The 2sσ level of BBe⁸⁺ at R = 0.8 bohr

An electron in ℝ³ has H = −½Δ − 5/r_A − 4/r_B in atomic units, with A and B fixed 0.8 apart. In ξ = (r_A+r_B)/0.8 and η = (r_B−r_A)/0.8, 2sσ has axial angular momentum m = 0, one node in ξ and no node in η. We enclose the 2sσ eigenvalue E.

Bounds are rounded outwards (lower ones down, upper ones up). Gaps and percentages come from the printed numbers, unless stated otherwise.

At R = 0 the level is the 2s state of charge 9, at −81/8. At large R, 2sσ becomes A's n = 2 parabolic state with n₁ = 1, n₂ = 0, at −25/8.

With E = −(25/8)p², 2r_Ar_B(H−E) splits into
X = −∂(ξ²−1)∂ + p²(ξ²−1) − 7.2ξ on ξ > 1 and Y = −∂(1−η²)∂ + p²(1−η²) − 0.8η on |η| < 1.
Let α be X's second eigenvalue, and β Y's lowest. Both grow with p, and they cancel at the p of 2sσ. So any p and λ with α ≥ λ ≥ −β prove E ≥ −(25/8)p², and the reverse inequalities prove the reverse.

For a lower bound take p = 1.41 and λ = −1.08, and put ν = 7.2/2p = 120/47 and x = 2.82(ξ−1). Expand in Laguerre functions, f = e^(−x/2) Σ cₖLₖ(x). X is the diagonal 5.64(k+1/2) − ν(ν−1) − 7.2, plus D†D with D = x d/dx + x/2 − 73/47. D†D is a sum of squares that link neighbouring k. Dropping the squares that reach k ≥ 3 can only lower X + 1.08. It leaves a diagonal tail ≥ 9.65 and this form, exact in the proof and rounded here:
−7.266c₀² − 1.626c₁² + 4.014c₂² + (1.553c₀ + c₁)² + (0.5532c₁ + 2c₂)².
Gaussian elimination, here and below on the exact form, gives the pivots −4.85 (c₀), 0.178 (c₁), 1.12 (c₂). Each negative one counts an eigenvalue under λ, and with one negative pivot, α ≥ −1.08.

On series Σ (2l+1)uₗPₗ(η) of Legendre polynomials, Y − 1.08 has the form Σ [(2l+1)(l²+l−1.88)uₗ² + 0.8(l+1)(uₗ−uₗ₊₁)² + 1.9881(l+1)(l+2)(uₗ−uₗ₊₂)²/(2l+3)]. Dropping the squares that reach l ≥ 4 leaves a tail ≥ 18.12 and this symmetric 4×4 band matrix:
l | diagonal | to l+1 | to l+2 | pivot
0 | 0.2454 | −0.8 | −1.325 | 0.245
1 | 5.146 | −1.6 | −2.386 | 2.54
2 | 25.93 | −2.4 | – | 4.95
3 | 75.63 | – | – | 60.6
With no negative pivot, β ≥ 1.08 and E ≥ −(25/8)(1.41)² ≥ −6.213.

For an upper bound keep every square, but set the coefficients with k ≥ 3 or l ≥ 4 to zero, which can only raise α and β. At p = 1.4, λ = −1.1 and ν = 18/7, X + 1.1 gives
−7.341c₀² − 1.741c₁² + 3.859c₂² + (1.571c₀ + c₁)² + (0.5714c₁ + 2c₂)² + (−0.4286c₂)²,
with pivots −4.87 (c₀), 0.0926 (c₁), −6.06 (c₂), so α < −1.1. Y − 1.1 gives Σ [(2l+1)(l²+l−1.9)uₗ² + 0.8(l+1)(uₗ−uₗ₊₁)² + 1.96(l+1)(l+2)(uₗ−uₗ₊₂)²/(2l+3)], which is about −0.67 at (u₀, u₁, u₂, u₃) = (16, 3, 1, 0). So β < 1.1 and E < −6.125.

Keeping N Laguerre and L Legendre terms, and tuning p, gives these bounds on E. The spreads are the distances between the two bounds on α, and on β, at the true p.
N | L | α spread | β spread | lower | upper | gap/(−E) | time
0 | 0 | – | – | −9.21 | none | – | 7 ms
3 | 2 | 0.003 | 1 | −7.27 | −6.11 | 19% | 9 ms
3 | 4 | 0.003 | 0.01 | −6.185 | −6.174 | 0.18% | 9 ms
4 | 6 | 0.0002 | 7×10⁻⁶ | −6.17574 | −6.17561 | 0.0021% | 10 ms
5 | 6 | 1×10⁻⁵ | 7×10⁻⁶ | −6.175673 | −6.175658 | 0.00024% | 10 ms
6 | 8 | 1×10⁻⁶ | 1×10⁻⁹ | −6.1756632 | −6.1756621 | 1.8×10⁻⁵% | 10 ms
8 | 8 | 3×10⁻⁸ | 1×10⁻⁹ | −6.175662613 | −6.175662589 | 3.9×10⁻⁷% | 10 ms
The first row, with no squares, solves 6p + 3.6/p − 12.96/p² = 8. With long cuts but one whole group of squares omitted, the bound is −7.25 without D†D (17% too low), −7.24 without p²(1−η²) (17% too low) and −6.65 without 0.8(1−η) (7.7% too low).

Uncertified, the eigenfunctions of X and Y for 2sσ have ⟨ξ⟩ = 1.983, ⟨ξ²⟩ = 4.819, ⟨η⟩ = 0.359 and ⟨η²⟩ = 0.428. So ⟨1/r_A⟩ = (5/2)(1.983 + 0.359)/(4.819 − 0.428) = 1.33, ⟨1/r_B⟩ = (5/2)(1.983 − 0.359)/(4.819 − 0.428) = 0.925. Their unrounded values give ⟨−½Δ⟩ = 4.19 and, by the virial theorem, dE/dR = 2.5.

Changing the number of ξ nodes from 1, cuts that reach a gap of 0.01% before rounding give:
level | ξ, η nodes | p | N | L | E
1sσ | 0, 0 | 2.4 | 3 | 7 | [−17.819, −17.818]
2sσ | 1, 0 | 1.4 | 4 | 5 | [−6.1759, −6.1756]
3sσ | 2, 0 | 1.0 | 5 | 5 | [−3.1795, −3.1792]
4sσ | 3, 0 | 0.79 | 7 | 4 | [−1.9380, −1.9378]
5sσ | 4, 0 | 0.65 | 13 | 4 | [−1.3043, −1.3042]
Written as −81/(2(n−δ)²), their midpoints have the quantum defects δ ≈ −0.508, −0.561, −0.569, −0.572 and −0.572.